Ground state of 11 particles with the Yukawa repulsion exp(−r)/r on a sphere under gravity

11 identical classical particles lie on the sphere ρ² + z² = 1, each with the energy U = 5(1 + z) (ρ is the distance from the z axis). Each of the 55 pairs adds v = exp(−r)/r, with r the straight-line distance. Enclose the lowest energy E₀ over all configurations.

Bounds are rounded outwards (lower ones down, upper ones up). Gaps come from the printed bounds, and shares of the gap are rounded so that they add up.

The tangent in r² at r = 1.48 gives v ≥ 0.34453 − 0.087073r² (rounded outwards). All points lie in a ball of squared radius 1, so Σ_pairs r² ≤ 121, while U ≥ 0, and E₀ ≥ 8.4.

The best of 600 numerical descents (point group Cs), with its particles grouped by place on the meridian, and with distances and energies from the unrounded positions:
particles | ρ | z | azimuths φ (°) | nearest r | ΣU | Σv within
7 | 0.84 to 0.89 | −0.55 to −0.46 | 0 50 103 153 207 257 310 | 0.64 to 0.69 | 17.380 | 6.509
4 | 0.42 to 0.43 | −0.908 | 0 92 180 268 | 0.59 to 0.6 | 1.849 | 4.750
Pairs between rows add 12.120. The total, verified and rounded up, gives E₀ ≤ 42.608.

Let K(x, x′) = Σ_m K_m(s, s′) cos m(φ − φ′), s being the place on the meridian. If each K_m is a positive semidefinite form in a few functions of s, then Σ_ij K, with i = j included, is a sum of squares. Subtracting it and sharing the one-body terms among the pairs gives E₀ ≥ 55 min [v − 2K(x, x′) + W(x) + W(x′)] with W = [U − K(x, x)]/10. With functions adapted to the trial configuration above, a semidefinite program picks K at sampled positions, and the minimum is then bounded rigorously on small cells that cover all positions. Its dual, the relaxed optimum, is a pair distribution that no configuration need have. The table gives its (uncertified) particle count and mean z in zones cut midway between the rows above. Gaps are relative to 11a|v′(a)| = 14.8, with a = 0.643 the median nearest distance.
functions for m = 0, 1, … | relaxed optimum | lower bound | gap | seconds
4 1 1 | 3.13 at −0.34, 7.87 at −0.86 | 35.87 | 46% | 5.2
5 3 1 1 | 2.11 at −0.23, 8.89 at −0.8 | 39.41 | 22% | 5.8
7 5 3 2 1 | 6.82 at −0.52, 4.18 at −0.89 | 42.084 | 3.5% | 7.3
9 7 6 5 3 2 1 | 7.01 at −0.51, 3.99 at −0.91 | 42.541 | 0.45% | 10
12 10 9 8 6 5 4 3 2 1 | 7.11 at −0.51, 3.89 at −0.91 | 42.576 | 0.22% | 14

A harmonic costs nothing on a thin ring where its own sum vanishes. On the trial's largest row, the unrounded angles give Σ_ij cos m(φ − φ′) = 0.003, 0.0004, 0.03, 0.05, 0.001, 0.09, 48.41, 0.2, 0.01 for m = 1 to 9. Of the best kernel's gap of 0.032 (with shares from unrounded values), 18% is the trial's Σ_ij K, led by m = 3 (8%) and m = 4 (6%). Passing from sampled positions to whole cells loses 41%, and the rest is pairs above the minimum.

The number n of particles with z > cos(25π/32) ≈ −0.773 is 7 in the trial and 7.11 in the best kernel's relaxed optimum. Once n is fixed, pairs with two, one or no particles there can have separate minima. For n = 7 a new kernel gives 21 × 0.770137 + 28 × 0.775703 + 6 × 0.781826 ≥ 42.583. One more kernel is made for n = 0 to 6 together and one for n = 8 to 11 together (45 s in all), and each n takes the best bound from any kernel, the earlier ones included:
n | E, at least
0 to 4 | 42.823
5 | 42.745
6 | 42.662
7 | 42.583
8 | 42.606
9 | 42.691
10 to 11 | 42.765
Bounds above 42.608 rule out all but n = 7 and 8 for a ground state. In all, 42.583 ≤ E₀ ≤ 42.608, a gap of 0.17% against the tangent's 231%.